Ising network of six spins with a staggered mode

With Pauli matrices X, Y, Z, and no cut-off on the quanta, whose energy is the unit,
H = h + a†a + gV(a + a†), g = 0.2,
h = X₁ + X₂ + X₃ + X₄ + X₅ + X₆ − 0.25(Z₁Z₂ + Z₁Z₃ + Z₂Z₃ + Z₂Z₅ + Z₂Z₆ + Z₃Z₄ + Z₃Z₆ + Z₄Z₅),
V = Z₁ − Z₂ − Z₃ + Z₄ + Z₅ + Z₆.
Enclose the lowest energy E.

Bounds are rounded outwards (lower ones down, upper ones up). Gaps come from the printed numbers.

h has the lowest level −6.14148. With |A|² = A†A, dropping |a + gV|² leaves h − 0.04V² ≥ −6.360, where
V² = 6 − 2(Z₁Z₂ + Z₁Z₃ − Z₁Z₄ − Z₁Z₅ − Z₁Z₆ − Z₂Z₃ + Z₂Z₄ + Z₂Z₅ + Z₂Z₆ + Z₃Z₄ + Z₃Z₅ + Z₃Z₆ − Z₄Z₅ − Z₄Z₆ − Z₅Z₆).
The bound ignores the commutators
C = [h, V] = −2i(Y₁ − Y₂ − Y₃ + Y₄ + Y₅ + Y₆),
D = [V, C] = −4(X₁ + X₂ + X₃ + X₄ + X₅ + X₆),
C†C = 24 − 8(Y₁Y₂ + Y₁Y₃ − Y₁Y₄ − Y₁Y₅ − Y₁Y₆ − Y₂Y₃ + Y₂Y₄ + Y₂Y₅ + Y₂Y₆ + Y₃Y₄ + Y₃Y₅ + Y₃Y₆ − Y₄Y₅ − Y₄Y₆ − Y₅Y₆).

Eigenstates have ⟨[H, Va]⟩ = ⟨(C − V)a − gV²⟩ = 0. Adding cg times this and its adjoint turns the square into |a + g(1 − c)V − gcC|², and leaves h − g²[(1 + c²)V² − c(1 − c)D + c²C†C]. Its lowest level, a lower bound on E for any c, is at least −6.287 at c = 0.1, −6.267 at 0.15, −6.257 at 0.2, −6.259 at 0.25 and −6.271 at 0.3 (near the best of eleven values tried, 20 ms in all). For c = 0.2 the operator is
h − 0.0416V² + 0.0064D − 0.0016C†C = −0.288 + 0.9744(X₁ + X₂ + X₃ + X₄ + X₅ + X₆) + 0.0128(Y₁Y₂ + Y₁Y₃ − Y₁Y₄ − Y₁Y₅ − Y₁Y₆ − Y₂Y₃ + Y₂Y₄ + Y₂Y₅ + Y₂Y₆ + Y₃Y₄ + Y₃Y₅ + Y₃Y₆ − Y₄Y₅ − Y₄Y₆ − Y₅Y₆) − 0.1668(Z₁Z₂ + Z₁Z₃ + Z₂Z₅ + Z₂Z₆ + Z₃Z₄ + Z₃Z₆) − 0.0832(Z₁Z₄ + Z₁Z₅ + Z₁Z₆ − Z₂Z₄ − Z₃Z₅ + Z₄Z₆ + Z₅Z₆) − 0.3332(Z₂Z₃ + Z₄Z₅).

The adiabatic bound works with the coordinate q = (a + a†)/2 instead. The zero-point energy of an oscillator of frequency κ gives a†a ≥ (1 − κ²)q² − (1 − κ)/2, and what is left can be minimized at each q. The lowest level of h + 0.4qV is concave in q, so it lies above its chords, and its slope is at most 2.4 in size. At q = 0, ±0.2, …, ±1.4 it is at least −6.142, −6.156, −6.198, −6.267, −6.363, −6.485, −6.632, −6.802. With κ = 0.65 the worst piece is −6.142 − 0.07q + 0.5775q² − 0.175, at q ≈ 0.061, so E ≥ −6.320. A finer and wider grid gives −6.242 at κ = 0.8, and a coherent state at q = 0 gives E ≤ −6.141.

Ritz gives −6.2022 with 1 quantum, −6.20833 with 2 and −6.2090778 with 4. From below, E ≥ x if every 64×64 pivot Fₙ = h + n − x − (n + 1)g²VFₙ₊₁⁻¹V is positive, where a completed square shows Fₙ ≥ n/2 for large n. With that and Ritz at 17 quanta, E is in [−6.2090845, −6.2090844] (0.1 s). Relative to the shift from h's level (≈ 0.0676) the gaps are 223% (square), 71% (commutator) and 49% (adiabatic).

uncertified means | h | V² | D | C†C
lowest level at c = 0 | −6.12 | 5.97 | 23.46 | 23.46
at c = 0.2 | −6.13 | 5.82 | 23.43 | 24.05
Ritz state, with ⟨a†a⟩ ≈ 0.029 | −6.09 | 5.49 | 23.21 | 27.31

As g varies, with the lower bounds on the left:
g | square | commutator (c) | adiabatic (κ) | E | coherent state
0.05 | −6.155 | −6.148 (0.2) | −6.149 (0.985) | [−6.146, −6.145] | −6.141
0.1 | −6.193 | −6.168 (0.2) | −6.167 (0.95) | [−6.157, −6.156] | −6.141
0.15 | −6.260 | −6.203 (0.2) | −6.198 (0.9) | [−6.178, −6.177] | −6.141
0.2 | −6.360 | −6.257 (0.2) | −6.242 (0.8) | [−6.210, −6.209] | −6.141
0.3 | −6.707 | −6.456 (0.25) | −6.403 (0.5) | [−6.328, −6.327] | −6.141
0.4 | −7.491 | −7.141 (0.2) | −7.175 (0.05) | [−6.841, −6.840] | −6.690